Cutting a sawtooth ring of 4 triangles into fragments: lower bounds in the Hubbard model

The eight sites have one orbital each, and the 12 bonds are 1–2–3–4, 1–4, 1–5, 1–6, 2–5, 2–7, 3–7, 3–8, 4–6 and 4–8. The Hamiltonian is H = −t Σ hᵢⱼ + U Σ nᵢ↑nᵢ↓, where hᵢⱼ = Σσ (c†ᵢσ cⱼσ + h.c.) hops along a bond. Here t = 1 and U = 6, so energies are in units of t.

We bound E₀, the lowest energy of this finite lattice model with eight electrons, using interacting pieces of at most five sites.

Bounds are rounded outwards (lower ones down, upper ones up), unless marked “about”. Gaps and percentages come from the printed numbers.

From above, the best determinant found, with Sᶻ = 1, gives −2.746 and a Lanczos vector of spin 0 over 4900 determinants gives E₀ ≤ −4.011, with a hopping energy of −8.05. For a lower bound, put xᵢ = nᵢ − 1 and qᵢ = xᵢ²/2. Since Σxᵢ = 0, the on-site terms equal 6Σqᵢ, and any multiple μΣxᵢ can be subtracted. If H is cut into pieces, E₀ is at least the sum of their lowest eigenvalues, each taken over all electron numbers N and spins S (Anderson's bound).

Start with the connected triples. Each term is shared equally among those of the 20 pieces that contain it. Here μ = 0.6. Like pieces share a row.

piece | how many | N, S | energy ≥
−0.2(h₁₂ + h₂₃) + 0.6(q₁ + q₂ + q₃) − 0.06(x₁ + x₂ + x₃) | 4 | 3, 1/2 | −0.29707
−0.2h₁₂ − (1/3)(h₁₅ + h₂₅) + 0.6(q₁ + q₂) + 1.2q₅ − 0.06(x₁ + x₂) − 0.12x₅ | 4 | 3, 1/2 | −0.54090
−0.2h₁₂ − (1/3)h₁₆ + 0.6(q₁ + q₂) + 1.2q₆ − 0.06(x₁ + x₂) − 0.12x₆ | 8 | 3, 1/2 | −0.42294
−(1/3)(h₁₅ + h₁₆) + 0.6q₁ + 1.2(q₅ + q₆) − 0.06x₁ − 0.12(x₅ + x₆) | 4 | 3, 1/2 | −0.51825

So E₀ ≥ −4×0.29707 − 4×0.54090 − 8×0.42294 − 4×0.51825 = −8.80840. The pieces' ground states disagree: ⟨h₁₂⟩ is 0.06 in {1, 2, 5} but 1.17 in {1, 2, 4} (the symmetry-averaged trial state has 0.55), and ⟨q₁⟩ is 0.049 in {1, 2, 7} but 0.141 in {1, 5, 6} (the trial state has 0.101). Moving a little of a term to the piece where it contributes the higher energy raises the sum.

The next table tunes the shares, then adds a free-electron piece that spans the whole graph (its minimum is −Σ|one-electron levels|), and then lets overlapping pieces trade terms Sᵢ·Sⱼ, xᵢxⱼ and longer hops that cancel in the sum. Each entry has its own tuned μ. A piece that lies inside a larger one is dropped.

pieces | how many | sites in each | equal | tuned | free piece | trades | gap/hopping energy | seconds
bonds | 12 | 2 | −14.902 | −14.833 | −10.044 | −10.044 | 75% | 0.2
stars (a site and its neighbours) | 4 | 5 | −4.740 | −4.397 | −4.397 | −4.371 | 4.5% | 1.9
connected triples | 20 | 3 | −8.809 | −5.332 | −5.285 | −5.236 | 15% | 1.1
triangles and squares | 5 | 3–4 | −6.186 | −5.208 | −5.208 | −5.128 | 14% | 0.7
connected sets of four | 29 | 4 | −8.047 | −4.887 | −4.887 | −4.730 | 8.9% | 2.3
fused triangles and squares (joined in pairs where they share a bond) | 4 | 5 | −6.411 | −4.814 | −4.814 | −4.650 | 7.9% | 1.0

For the stars, the three steps remove 47%, 0% and 4% of the equal shares' gap. Without the free piece, the tuned bonds do worse than simply dropping U, which gives about −12.13.

Here is a whole certificate on the stars, with the shares from the column “tuned” rounded. Here μ = 0.25. Copies are images under the symmetries of H. A piece's slack is its mean in the symmetry-averaged trial state less its bound.

piece | copies | N, S | energy ≥ | slack
−0.5(h₁₂ + h₂₃) − 0.35(h₁₅ + h₃₇) − 0.65(h₂₅ + h₂₇) + 0.75(q₁ + q₃) + 4.5q₂ + 3(q₅ + q₇) − 0.05(x₁ + x₃) − 0.15x₂ − 0.125(x₅ + x₇) | 4 | 5, 1/2 | −1.101 | 0.098

So E₀ ≥ −4×1.101 = −4.404. The best entry in the table of all the cuts gives −4.371 ≤ E₀ ≤ −4.011.